Quantum bond vibrations in an acyclic C₁₄H₁₆ skeleton

In a Su–Schrieffer–Heeger model without Coulomb terms, 14 π electrons in all, each of spin ½, move on 14 carbon atoms, bonded along 1–2–3–4–5–6–7–8, 5–11–12–13, 6–9–10, 11–14. The one-electron matrix h has −t on each of the 13 bonds, and each t is the coordinate of its own untruncated oscillator, with the potential (t − 1)²/κ and the quantum ω. In units of an unstrained bond's hopping, κ = 0.8 and ω = 0.05. Enclose the ground energy E, counted from the free oscillators' zero-point energy.

Bounds are rounded outwards (lower ones down, upper ones up), and both terms of a bond's energy are rounded so as to lower it. The tables' gaps come from the printed numbers.

At t = 1, det(x + h) = (x − 1)²(x + 1)²(x² − x − 1)(x² + x − 1)(x⁶ − 8x⁴ + 15x² − 1). The occupied Hückel levels are −2.257, −1.684, −1.618, −1.000, −1.000, −0.618, −0.263, which before rounding give −16.881. A Lewis structure that doubles 1–2, 3–4, 5–6, 7–8, 9–10, 11–14, 12–13, at t = 1.8, gives E ≤ −7·2.8 = −19.6.

At any geometry the electrons' energy is at least −tr|X|, with X = h − μ, and tr|X| ≤ tr(A + XA⁻¹X)/2 for every matrix A > 0. That is quadratic in the t's, so H lies above a set of softened harmonic oscillators. For μ = 0 and a diagonal A, each atom adds −A/2. A bond gains −ct², with c the mean of 1/A on its two atoms, and its ground energy is −c/(1 − κc) + (ω/2)(√(1 − κc) − 1).
A = 2.2, as in McClelland's bound, gives E ≥ −14·1.1 − 13(0.7143 + 0.0051) = −24.7522. Better, take A = 1.7 on the five atoms with one bond, 2.2 on the six atoms with two bonds and 2.6 on the three atoms with three bonds:
four bonds of type 1–2: c = 195/374, 1 − κc = 109/187, energy −0.8945 − 0.006
one bond of type 1–3: c = 215/442, 1 − κc = 135/221, energy −0.7963 − 0.0055
two bonds of type 2–2: c = 5/11, 1 − κc = 7/11, energy −0.7143 − 0.0051
four bonds of type 2–3: c = 60/143, 1 − κc = 95/143, energy −0.6316 − 0.0047
two bonds of type 3–3: c = 5/13, 1 − κc = 9/13, energy −0.5556 − 0.0042
So E ≥ −(5·1.7 + 6·2.2 + 3·2.6)/2 − 4·0.9005 − 1·0.8018 − 2·0.7194 − 4·0.6363 − 2·0.5598 = −24.2574.

From above, relaxing the bonds to t = 1 + κp, with p the bond order, moves the levels to −3.24, −2.50, −2.48, −1.74, −1.65, −1.20, −0.61, at an elastic cost of 5.029. From the unrounded levels, that determinant gives E ≤ −21.786, and mixing in states with one phonon and one electron–hole pair gives E ≤ −21.805 (30 ms). The unrounded levels' HOMO–LUMO gap goes from 0.526 to 1.213. The tables give upper minus lower bound relative to the upper bound's gain over Hückel, here 4.924. The choice A = |X|, with μ at the Fermi level, makes the inequality exact at one geometry. At the relaxed one its diagonal is 1.60, 2.10, 1.92, 1.97, 2.16, 2.14, 2.09, 1.60, 2.09, 1.60, 2.34, 2.07, 1.66, 1.49. The first two rows are worked above, and each later bound is a separate certificate with a full matrix A.
A | E ≥ | gap
a number | −24.7522 | 60%
by number of bonds | −24.2574 | 50%
|X| with every t ≈ 1.52 | −25.698 | 79%
|X| at the relaxed geometry | −21.892 | 1.8%
optimized (7 ms) | −21.891 | 1.7%

At the relaxed geometry the comparison potential touches the true one and is convex, so for classical nuclei that geometry is the global minimum (to 10⁻⁶ in energy). The optimized A leaves frequencies of 0.50, 0.55, 0.56, 0.58, 0.60, 0.65, 0.69, 0.75, 0.77, 0.78, 0.80, 0.81, 0.83 times ω. Against the determinant it loses 0.105, 0.81% of that in the potential's minimum and 99.19% in zero-point energy, while the phonon admixture gains 0.019. Uncertified:
bonds | Hückel p | relaxed t | mean t in the lower bound
1–2 | 0.86 | 1.74 | 1.73
2–3 | 0.50 | 1.31 | 1.31
3–4 | 0.76 | 1.68 | 1.67
4–5 | 0.51 | 1.33 | 1.34
5–6 | 0.62 | 1.59 | 1.57
5–11 | 0.41 | 1.27 | 1.28
6–7, 6–9 | 0.46 | 1.30 | 1.30
7–8, 9–10 | 0.88 | 1.74 | 1.73
11–12 | 0.41 | 1.26 | 1.26
11–14 | 0.81 | 1.70 | 1.70
12–13 | 0.91 | 1.76 | 1.75

one change | range of relaxed t | E ≥, relaxed A | E ≥, optimized A | E ≤ | gap
ω = 0.03 | as above | −21.850 | −21.850 | −21.798 | 1.1%
ω = 0.3 | as above | −22.417 | −22.389 | −21.889 | 10%
ω = 0.5 | as above | −22.836 | −22.765 | −21.946 | 16%
ω = 1 | as above | −23.885 | −23.646 | −22.063 | 31%
κ = 0.1 | 1.04 to 1.09 | −17.499 | −17.499 | −17.483 | 2.7%
κ = 0.2 | 1.08 to 1.18 | −18.118 | −18.118 | −18.089 | 2.4%
κ = 0.3 | 1.11 to 1.28 | −18.741 | −18.740 | −18.699 | 2.3%
κ = 1.2 | 1.35 to 2.15 | −24.462 | −24.461 | −24.351 | 1.5%
κ = 1.5 | 1.40 to 2.44 | −26.415 | −26.414 | −26.290 | 1.3%